A moment bootstrap for the pair-hopping model on the strained honeycomb lattice at n = 1

Spin-½ electrons move on an infinite two-dimensional lattice with sites A and B in each cell. Each cell's bonds, with the far end's cell offset in brackets, are of two types:
  α (zigzag chains): B–A(1,0), B–A(0,1), with t = 1, W = 1
  β (between chains): A–B, with t = 1.4, W = 1.96
Each site has three bonds.

  H = Σ_bonds [−t T_ij − W P_ij] + Σ_sites (U/2) q_i²,

with T_ij = Σ_σ (c†_iσ c_jσ + h.c.), q_i = n_i − 1 and P_ij = c†_i↑ c†_i↓ c_j↓ c_j↑ + h.c. Here U = 4. There is n = 1 electron per site, and e is the ground-state energy per site. Which families of operators raise the lower bound on e most?

Bounds on e are rounded outwards (lower ones down, upper ones up). Gaps and percentages come from the rounded bounds.

For any operators O_a, the matrix ⟨O_a† O_b⟩ is positive semidefinite. The expectation values (moments) of a ground state averaged over the symmetries of H, particle–hole included, obey this. So the least energy of all symmetric moments that do, and that have the given density, is a lower bound, which a sum of squares certifies. Sites are named by position, so B10 is site B of cell (1,0). The equation of motion
  [c↑(A11), H] = −[c↑(B01) + c↑(B10)] + 4(n↓(A11) − ½) c↑(A11) − 1.4 c↑(B11) − c†↓(A11) [c↓(B01) c↑(B01) + c↓(B10) c↑(B10)] − 1.96 c†↓(A11) c↓(B11) c↑(B11)
suggests which O to try.

Positive density matrices on single bonds, kept throughout, give e ≥ −3.3901. At that optimum the amplitudes g = ⟨c†_i↑ c_j↑⟩ around a site have Σg² = 3 × 0.500² ≈ 0.750, above Pauli's limit ⟨n↑⟩(1 − ⟨n↑⟩) = 0.500 × 0.500 ≈ 0.250. Operators are taken from windows: those of radius 0 to 3, counted in bonds, around the sites A00 B00 A01 B01 hold 4, 10, 20 and 32 sites. Taking as O every c_i and c†_i in the largest window gives −1.8273. That optimum has Σg² = 2 × 0.2224² + 0.3358² ≈ 0.212. The site is empty, spin up, spin down or doubly occupied with probabilities 0.065, 0.435, 0.435 and 0.065, for which Cauchy–Schwarz allows 0.435(√0.065 + √0.065)² ≈ 0.113, so no state has these moments. Adding b_iσ = (2n_i,−σ − 1)c_iσ gives −1.8200. With windows of radius 0, 1, 2 and 3 this bound is −2.4314, −1.8937, −1.8357 and −1.8200.

Upper bounds come from trial states. Uncorrelated sites, filled at random so as to minimize just the on-site terms, have energy 0. A Hartree–Fock state (local spins up to 0.12, hardly any net spin) gives e ≤ −1.1543. Separate strips holding 11/12 of the bonds, in matrix-product states of bond dimension 120, give e ≤ −1.1643. A gap is the distance from a lower bound to −1.1643, relative to the energy 1.1643 gained over the uncorrelated sites.

Each round now tries every remaining family and keeps the best. One-site operators fill the window of radius 2, and the others that of radius 1, which has 9 bonds. Here a pair i, j is a bond; l is two bonds from i; S is the spin. Adjoints and all spin components are included. The 4-site ρ is the density matrix of the sites A00 B00 A01 B01. A ground state also has ⟨[H, O]⟩ = 0, which is tried for number-conserving O of low degree whose equation needs no new moments. Each entry is the rise of the rounded lower bound, in percent of the distance 0.6557 from −1.8200 to the upper bound, and 0 stands for anything under 0.05.
family | new moments at first | round 1 | round 2 | round 3 | round 4 | round 5 | round 6
{n_i, n_i², S_i, c†_i c_j} | 165 | 30.8 | 5.3 | 0 | 0 | 0 | 0
{c_i c_i, c_i c_j} | 55 | 39.5 | 7.0 | 0.2 | 1.5 | kept | kept
q_i c_j | 114 | 43.3 | 11.4 | kept | kept | kept | kept
S_i c_j | 138 | 20.5 | 3.6 | 2.0 | kept | kept | kept
c†_i c_j c_j | 113 | 64.7 | kept | kept | kept | kept | kept
S_i b_j | 138 | 19.2 | 3.7 | 1.0 | 0.6 | 0.4 | 0.5
c†_i c_l | 131 | 0 | 0 | 0 | 0 | 0 | 0
c_i c_l | 72 | 0 | 0 | 0 | 0 | 0.2 | 0.2
q_i c_l | 215 | 0 | 0.4 | 0.4 | 0.4 | 0.3 | 0.5
S_i c_l | 283 | 0 | 1.6 | 0.7 | 0.6 | 0.5 | kept
4-site ρ | 264 | 51.4 | 9.0 | 0.4 | 0.8 | 0.2 | 0.4
⟨[H, O]⟩ = 0 | 0 | no equations | 0 | 0.1 | 0 | 0 | 0.1
Once c†_i c_j c_j is in, the gain from S_i c_l grows from 0% to 1.6%. Once S_i c_j is in, the gain from {c_i c_i, c_i c_j} grows from 0.2% to 1.5%. Most of what 4-site ρ offered in round 1 is also supplied by c†_i c_j c_j. Most of what {c_i c_i, c_i c_j} offered in round 1 is also supplied by c†_i c_j c_j.

In the ladder each row adds to those above it. The last columns are some uncertified means at one optimum. Sums and limits use their unrounded values.
added | moments | largest matrix | seconds for this solve alone | lower bound | gap | q_i² | T_ij on α | P_ij on α | T_ij on β | P_ij on β | Σg² | its Cauchy–Schwarz limit
bonds only | 13 | 4 | <0.1 | −3.3901 | 191% | 0.499 | 2.000 | 0.499 | 2.000 | 0.499 | 0.750 | 0.250
c_i | 42 | 32 | <0.1 | −1.8273 | 57% | 0.130 | 0.890 | 0.130 | 1.343 | 0.130 | 0.212 | 0.113
b_i | 102 | 64 | <0.1 | −1.8200 | 56% | 0.497 | 0.885 | 0.497 | 1.349 | 0.497 | 0.212 | 0.250
c†_i c_j c_j | 215 | 82 | 0.1 | −1.3958 | 20% | 0.404 | 0.763 | 0.203 | 1.343 | 0.303 | 0.185 | 0.241
q_i c_j | 364 | 100 | 0.3 | −1.3209 | 13% | 0.357 | 0.718 | 0.093 | 1.425 | 0.230 | 0.191 | 0.229
S_i c_j | 570 | 118 | 0.5 | −1.3080 | 12% | 0.371 | 0.714 | 0.099 | 1.435 | 0.239 | 0.192 | 0.233
{c_i c_i, c_i c_j} | 619 | 118 | 0.4 | −1.2983 | 12% | 0.362 | 0.713 | 0.081 | 1.437 | 0.227 | 0.193 | 0.231
S_i c_l | 1091 | 146 | 1 | −1.2950 | 11% | 0.369 | 0.712 | 0.084 | 1.442 | 0.233 | 0.193 | 0.233
q_i c_l | 1545 | 174 | 3 | −1.2917 | 11% | 0.372 | 0.712 | 0.085 | 1.443 | 0.234 | 0.193 | 0.234
A spin with three neighbours has Σ_j S_i·S_j ≥ −1.25. In the row 'q_i c_j', a site holds a spin with probability 0.644, which allows −0.805, yet the sum is −0.837. The later rows respect this to 0.01.

From the bound −1.2917 after round 6, leaving out c_i costs 0.1272; c†_i c_j c_j costs 0.0774; b_i costs 0.0587; q_i c_j costs 0.0245; S_i c_j costs 0.0226; {c_i c_i, c_i c_j} costs 0.0087; S_i c_l costs 0.0049; q_i c_l costs 0.0033.

The gap 0.1274 of the best bound splits among the terms of H by the difference of their uncertified means:
term | coefficient per site | mean in the bound | in the best trial state | part of the gap
q_i² | 2 | 0.3719 | 0.3557 | −0.032
T_ij on α bonds | −1 | 0.7116 | 0.3643 | 0.347
P_ij on α bonds | −1 | 0.0847 | 0.0233 | 0.061
T_ij on β bonds | −0.7 | 1.4429 | 1.7285 | −0.200
P_ij on β bonds | −0.98 | 0.2339 | 0.2839 | −0.049

Result: −1.2917 ≤ e ≤ −1.1643, a gap of 11%.